Checking a proposed bound for the XYZ model on a triangle

Each site has a spin ½ with Pauli matrices X, Y, Z, and a string is a product of these. A bound on the lowest eigenvalue E₀ is claimed by adding the numbered lines. Is the proof sound, and is the claim true?
  (a) H = −X₁X₂ − X₁X₃ − X₂X₃ − 2Y₁Y₂ − 2Y₁Y₃ − 2Y₂Y₃ + Z₁Z₂ + Z₁Z₃ + Z₂Z₃
    (1) Z₁Z₂ + Z₁Z₃ + Z₂Z₃ ≥ −1, as the strings commute, and their product keeps the three terms from all being negative
    (2) −X₁X₂ − 2Y₁Y₃ − 2Y₂Y₃ ≥ −3, as these anticommute
    (3) −2Y₁Y₂ − X₂X₃ ≥ −√5, as these anticommute
    (4) −X₁X₃ ≥ −1
    Claim: E₀ ≥ −5 − √5
  (b) H = −4X₁X₂ − 4X₁X₃ − 4X₂X₃ − Y₁Y₂ − Y₁Y₃ − Y₂Y₃ + 2Z₁Z₂ + 2Z₁Z₃ + 2Z₂Z₃
    (1) 2Z₁Z₂ + 2Z₁Z₃ + 2Z₂Z₃ ≥ −2, as one term is frustrated
    (2) −4X₁X₂ − 4X₂X₃ − Y₁Y₃ ≥ −√33, as these anticommute
    (3) −Y₁Y₂ ≥ −1
    (4) −4X₁X₃ − Y₂Y₃ ≥ −√17, as these anticommute
    Claim: E₀ ≥ −3 − √17 − √33
  (c) H = −2X₁X₂ − 2X₁X₃ − 2X₂X₃ − Y₁Y₂ − Y₁Y₃ − Y₂Y₃ + 2Z₁Z₂ + 2Z₁Z₃ + 2Z₂Z₃
    (1) 2Z₁Z₂ + 2Z₁Z₃ + 2Z₂Z₃ ≥ −2, as one term is frustrated
    (2) −2X₁X₂ − Y₁Y₃ ≥ −√5, as these anticommute
    (3) −Y₁Y₂ − 2X₂X₃ ≥ −√5, as these anticommute
    (4) −2X₁X₃ − Y₂Y₃ ≥ −√5, as these anticommute
    Claim: E₀ ≥ −2 − 3√5
  (d) H = −4X₁X₂ − 4X₁X₃ − 4X₂X₃ − 3Y₁Y₂ − 3Y₁Y₃ − 3Y₂Y₃ + Z₁Z₂ + Z₁Z₃ + Z₂Z₃
    (1) Z₁Z₂ + Z₁Z₃ + Z₂Z₃ ≥ −1, as one term is frustrated
    (2) −4X₁X₂ − 4X₂X₃ − 3Y₁Y₃ ≥ −√41, as these anticommute
    (3) −3Y₁Y₂ ≥ −3
    (4) −4X₁X₃ − 3Y₂Y₃ ≥ −5, as these anticommute
    Claim: E₀ ≥ −9 − √41

Proved bounds are rounded outwards (lower ones down, upper ones up). Percentages come from the rounded numbers as printed.

(a) Line by line:
(1) (Z₁Z₂)(Z₁Z₃) = Z₂Z₃, so when the first two terms are negative the third is positive. The cheapest term to give up leaves −1.
(2) Y₁Y₃ and Y₂Y₃ commute, and leave the cross term 2(−2Y₁Y₃)(−2Y₂Y₃) = 8Y₁Y₂. The square is 9 + 8Y₁Y₂, so the minimum is −√17, not −3.
(3) (−2Y₁Y₂ − X₂X₃)² = 5, so the minimum is −√5.
(4) (−X₁X₃)² = 1, so the minimum is −1.
The left sides add up to H. With line (2) corrected, the argument proves only E₀ ≥ −1 − √17 − √5 − 1 = −2 − √5 − √17 ≥ −8.3592, against the claimed −5 − √5 ≈ −7.2361.

For an upper bound, take the state (unnormalized, with Z = 1 on ↑):
  |↑↑↑⟩ − 3|↑↓↓⟩ − 3|↓↑↓⟩ − 3|↓↓↑⟩ on sites 1, 2 and 3, with ⟨X₁X₂⟩ = ⟨X₁X₃⟩ = ⟨X₂X₃⟩ = 3/7, ⟨Y₁Y₂⟩ = ⟨Y₁Y₃⟩ = ⟨Y₂Y₃⟩ = 6/7, ⟨Z₁Z₂⟩ = ⟨Z₁Z₃⟩ = ⟨Z₂Z₃⟩ = −2/7
This gives ⟨H⟩ = −3/7 − 3/7 − 3/7 − 2·(6/7) − 2·(6/7) − 2·(6/7) − 2/7 − 2/7 − 2/7 = −51/7 ≤ −7.2857. That is below the claimed bound, so the claim is false.

Hence −8.3592 ≤ E₀ ≤ −7.2857, a gap of 15% of the trial energy's depth below the spectrum's mean (at 0). Numerically (uncertified) E₀ ≈ −7.2915, so the lower bound has over 99% of the slack.

(b) Line by line:
(1) (Z₁Z₂)(Z₁Z₃) = Z₂Z₃, so when the first two terms are negative the third is positive. The cheapest term to give up leaves −2.
(2) X₁X₂ and X₂X₃ commute, and leave the cross term 2(−4X₁X₂)(−4X₂X₃) = 32X₁X₃. The square is 33 + 32X₁X₃, so the minimum is −√65, not −√33.
(3) (−Y₁Y₂)² = 1, so the minimum is −1.
(4) (−4X₁X₃ − Y₂Y₃)² = 17, so the minimum is −√17.
The left sides add up to H. With line (2) corrected, the argument proves only E₀ ≥ −2 − √65 − 1 − √17 = −3 − √17 − √65 ≥ −15.1854, against the claimed −3 − √17 − √33 ≈ −12.8677.

For an upper bound, take the state:
  2|↑↑↓⟩ + 2|↑↓↑⟩ + 2|↓↑↑⟩ + |↓↓↓⟩ on sites 1, 2 and 3, with ⟨X₁X₂⟩ = ⟨X₁X₃⟩ = ⟨X₂X₃⟩ = 12/13, ⟨Y₁Y₂⟩ = ⟨Y₁Y₃⟩ = ⟨Y₂Y₃⟩ = 4/13, ⟨Z₁Z₂⟩ = ⟨Z₁Z₃⟩ = ⟨Z₂Z₃⟩ = −3/13
This gives ⟨H⟩ = −4·(12/13) − 4·(12/13) − 4·(12/13) − 4/13 − 4/13 − 4/13 + 2·(−3/13) + 2·(−3/13) + 2·(−3/13) = −174/13 ≤ −13.3846. That is below the claimed bound, so the claim is false.

Hence −15.1854 ≤ E₀ ≤ −13.3846, a gap of 13% of the trial energy's depth below the spectrum's mean (at 0). Numerically E₀ ≈ −13.3923, so the lower bound has over 99% of the slack.

(c) Line by line:
(1) (Z₁Z₂)(Z₁Z₃) = Z₂Z₃, so when the first two terms are negative the third is positive. The cheapest term to give up leaves −2.
(2) (−2X₁X₂ − Y₁Y₃)² = 5, so the minimum is −√5.
(3) (−Y₁Y₂ − 2X₂X₃)² = 5, so the minimum is −√5.
(4) (−2X₁X₃ − Y₂Y₃)² = 5, so the minimum is −√5.
The left sides add up to H. So the proof is sound, and E₀ ≥ −2 − 3√5 ≥ −8.7083.

For an upper bound, take the state:
  4|↑↑↓⟩ + 4|↑↓↑⟩ − |↑↓↓⟩ + 4|↓↑↑⟩ − |↓↑↓⟩ − |↓↓↑⟩ + |↓↓↓⟩ on sites 1, 2 and 3, with ⟨X₁X₂⟩ = ⟨X₁X₃⟩ = ⟨X₂X₃⟩ = 21/26, ⟨Y₁Y₂⟩ = ⟨Y₁Y₃⟩ = ⟨Y₂Y₃⟩ = 1/2, ⟨Z₁Z₂⟩ = ⟨Z₁Z₃⟩ = ⟨Z₂Z₃⟩ = −4/13
This gives ⟨H⟩ = −2·(21/26) − 2·(21/26) − 2·(21/26) − 1/2 − 1/2 − 1/2 + 2·(−4/13) + 2·(−4/13) + 2·(−4/13) = −213/26 ≤ −8.1923.

Hence −8.7083 ≤ E₀ ≤ −8.1923, a gap of 6.3% of the trial energy's depth below the spectrum's mean (at 0). Numerically E₀ ≈ −8.2111, so the lower bound has 96% of the slack.

(d) Line by line:
(1) (Z₁Z₂)(Z₁Z₃) = Z₂Z₃, so when the first two terms are negative the third is positive. The cheapest term to give up leaves −1.
(2) X₁X₂ and X₂X₃ commute, and leave the cross term 2(−4X₁X₂)(−4X₂X₃) = 32X₁X₃. The square is 41 + 32X₁X₃, so the minimum is −√73, not −√41.
(3) (−3Y₁Y₂)² = 9, so the minimum is −3.
(4) (−4X₁X₃ − 3Y₂Y₃)² = 25, so the minimum is −5.
The left sides add up to H. With line (2) corrected, the argument proves only E₀ ≥ −1 − √73 − 3 − 5 = −9 − √73 ≥ −17.5441, against the claimed −9 − √41 ≈ −15.4031.

For an upper bound, take the state:
  6|↑↑↓⟩ + 6|↑↓↑⟩ − 2|↑↓↓⟩ + 6|↓↑↑⟩ − 2|↓↑↓⟩ − 2|↓↓↑⟩ + |↓↓↓⟩ on sites 1, 2 and 3, with ⟨X₁X₂⟩ = ⟨X₁X₃⟩ = ⟨X₂X₃⟩ = 92/121, ⟨Y₁Y₂⟩ = ⟨Y₁Y₃⟩ = ⟨Y₂Y₃⟩ = 68/121, ⟨Z₁Z₂⟩ = ⟨Z₁Z₃⟩ = ⟨Z₂Z₃⟩ = −39/121
This gives ⟨H⟩ = −4·(92/121) − 4·(92/121) − 4·(92/121) − 3·(68/121) − 3·(68/121) − 3·(68/121) − 39/121 − 39/121 − 39/121 = −1833/121 ≤ −15.1487. That does not contradict the claim.

On any set of mutually anticommuting strings P, Σ⟨P⟩² ≤ 1, because the operator Σ⟨P⟩P has the mean Σ⟨P⟩² and squares to that same number. These inequalities can be added with weights. The weighted sets
  1 × {X₂X₃, Y₁Y₂, Z₁Z₃}
  1 × {X₁X₂, Y₁Y₃, Z₂Z₃}
  1 × {X₁X₃, Y₂Y₃, Z₁Z₂}
add up to ⟨X₁X₂⟩² + ⟨X₁X₃⟩² + ⟨X₂X₃⟩² + ⟨Y₁Y₂⟩² + ⟨Y₁Y₃⟩² + ⟨Y₂Y₃⟩² + ⟨Z₁Z₂⟩² + ⟨Z₁Z₃⟩² + ⟨Z₂Z₃⟩² ≤ 3. By Cauchy–Schwarz, with each squared coupling divided by its coefficient in that sum,
  ⟨H⟩² ≤ 3·(16 + 16 + 16 + 9 + 9 + 9 + 1 + 1 + 1) = 234,
so E₀ ≥ −3√26 ≥ −15.2971. The claim is true, though its proof was not sound.

Hence −15.2971 ≤ E₀ ≤ −15.1487, a gap of 0.98% of the trial energy's depth below the spectrum's mean (at 0). Numerically E₀ ≈ −15.1652, so the lower bound has 89% of the slack.